A nonomino in the magnetic field B = 2.5

· · ■ · ·
■ ■ ■ · ·
■ ■ ■ ■ ■

These unit squares have the origin at the picture's lower left corner. Bound the lowest eigenvalue λ₁ of the continuum (−i∇ − A)², with curl A = B and hard walls.

Bounds, including that on |A|, are rounded outwards (lower ones down, upper ones up). Percentages come from the printed bounds.

The flux is 2.5×9/2π = 3.58 quanta. Take A = B(−0.7y + 0.9, 0.3x − 0.8).

hull corner | A/B | squared
(0, 0) | (0.9, −0.8) | 1.45
(5, 0) | (0.9, 0.7) | 1.3
(5, 1) | (0.2, 0.7) | 0.53
(3, 3) | (−1.2, 0.1) | 1.45
(2, 3) | (−1.2, −0.2) | 1.48
(0, 2) | (−0.5, −0.8) | 0.89

So |A| ≤ 1.22B, and by the triangle inequality no √λₙ moves faster than 1.22 per unit of B. If the bound so carried for level n exceeds Ritz value n − 1, Lehmann–Goerisch restores tight lower bounds below n. Each step thus spends at least one level. At B = 0, where Lehmann–Goerisch starts the chain from Liu's bound on a higher level, 3.4138 ≤ λ₁ ≤ 3.4140. Each row carries one bound to the next field, checks it against the Ritz value below it, and encloses λ₁ there.

at the old B | new B | carried bound | Ritz | λ₁
λ₃₀ ≥ 52.75 | 0.02 | (√52.75 − 0.0244)² ≥ 52.39 | λ₂₉ ≤ 49.45 | 3.413 to 3.414
λ₂₇ ≥ 48.57 | 0.04 | (√48.57 − 0.0244)² ≥ 48.23 | λ₂₆ ≤ 45.93 | 3.413 to 3.415
λ₂₅ ≥ 44.98 | 0.06 | (√44.98 − 0.0244)² ≥ 44.65 | λ₂₄ ≤ 43.78 | 3.414 to 3.415
λ₂₃ ≥ 42.70 | 0.08 | (√42.70 − 0.0244)² ≥ 42.38 | λ₂₂ ≤ 41.59 | 3.414 to 3.415
λ₂₁ ≥ 40.68 | 0.1 | (√40.68 − 0.0244)² ≥ 40.36 | λ₂₀ ≤ 39.28 | 3.414 to 3.415
λ₂₀ ≥ 38.90 | 0.16 | (√38.90 − 0.0732)² ≥ 37.99 | λ₁₉ ≤ 37.31 | 3.416 to 3.417
λ₁₉ ≥ 36.92 | 0.22 | (√36.92 − 0.0732)² ≥ 36.03 | λ₁₈ ≤ 35.42 | 3.418 to 3.419
λ₁₇ ≥ 34.39 | 0.46 | (√34.39 − 0.2928)² ≥ 31.04 | λ₁₆ ≤ 30.65 | 3.433 to 3.434
λ₁₅ ≥ 29.96 | 0.62 | (√29.96 − 0.1952)² ≥ 27.86 | λ₁₄ ≤ 27.49 | 3.449 to 3.450
λ₁₄ ≥ 27.29 | 0.76 | (√27.29 − 0.1708)² ≥ 25.53 | λ₁₃ ≤ 25.31 | 3.466 to 3.468
λ₁₃ ≥ 25.07 | 0.82 | (√25.07 − 0.0732)² ≥ 24.34 | λ₁₂ ≤ 24.18 | 3.475 to 3.476
λ₁₂ ≥ 24.00 | 0.9 | (√24.00 − 0.0976)² ≥ 23.05 | λ₁₁ ≤ 22.86 | 3.488 to 3.489
λ₁₁ ≥ 22.62 | 1.04 | (√22.62 − 0.1708)² ≥ 21.02 | λ₁₀ ≤ 20.84 | 3.513 to 3.514
λ₁₀ ≥ 20.77 | 1.24 | (√20.77 − 0.244)² ≥ 18.60 | λ₉ ≤ 18.45 | 3.554 to 3.555
λ₉ ≥ 18.40 | 1.4 | (√18.40 − 0.1952)² ≥ 16.76 | λ₈ ≤ 16.49 | 3.593 to 3.594
λ₈ ≥ 16.45 | 1.52 | (√16.45 − 0.1464)² ≥ 15.28 | λ₇ ≤ 15.13 | 3.624 to 3.626
λ₇ ≥ 15.07 | 1.68 | (√15.07 − 0.1952)² ≥ 13.59 | λ₆ ≤ 13.38 | 3.671 to 3.672
λ₆ ≥ 13.34 | 1.82 | (√13.34 − 0.1708)² ≥ 12.12 | λ₅ ≤ 12.00 | 3.715 to 3.716
λ₅ ≥ 11.97 | 1.94 | (√11.97 − 0.1464)² ≥ 10.97 | λ₄ ≤ 10.75 | 3.755 to 3.757
λ₄ ≥ 10.71 | 2.08 | (√10.71 − 0.1708)² ≥ 9.621 | λ₃ ≤ 9.522 | 3.806 to 3.807
λ₃ ≥ 9.432 | 2.5 | (√9.432 − 0.5124)² ≥ 6.547 | λ₂ ≤ 6.179 | 3.97596 to 3.97636

After 21 steps with 991 quintic functions (8.1 s), 3.97596 ≤ λ₁ ≤ 3.97636, a width of 0.071% of the magnetic shift, which is about 3.97636 − 3.4138 = 0.56256. Also 6.171 ≤ λ₂ ≤ 6.179. The Landau bound λ₁ ≥ B reaches 63% of λ₁, and the diamagnetic bound, which is the field-free 3.4138, reaches 86%. Uncertified, the field-free state has the position covariance C ≈ [0.328, 0.005; 0.005, 0.142], so its shift B² det C/tr C ≈ 0.619 in the best linear gauge is 1.10 times the true one.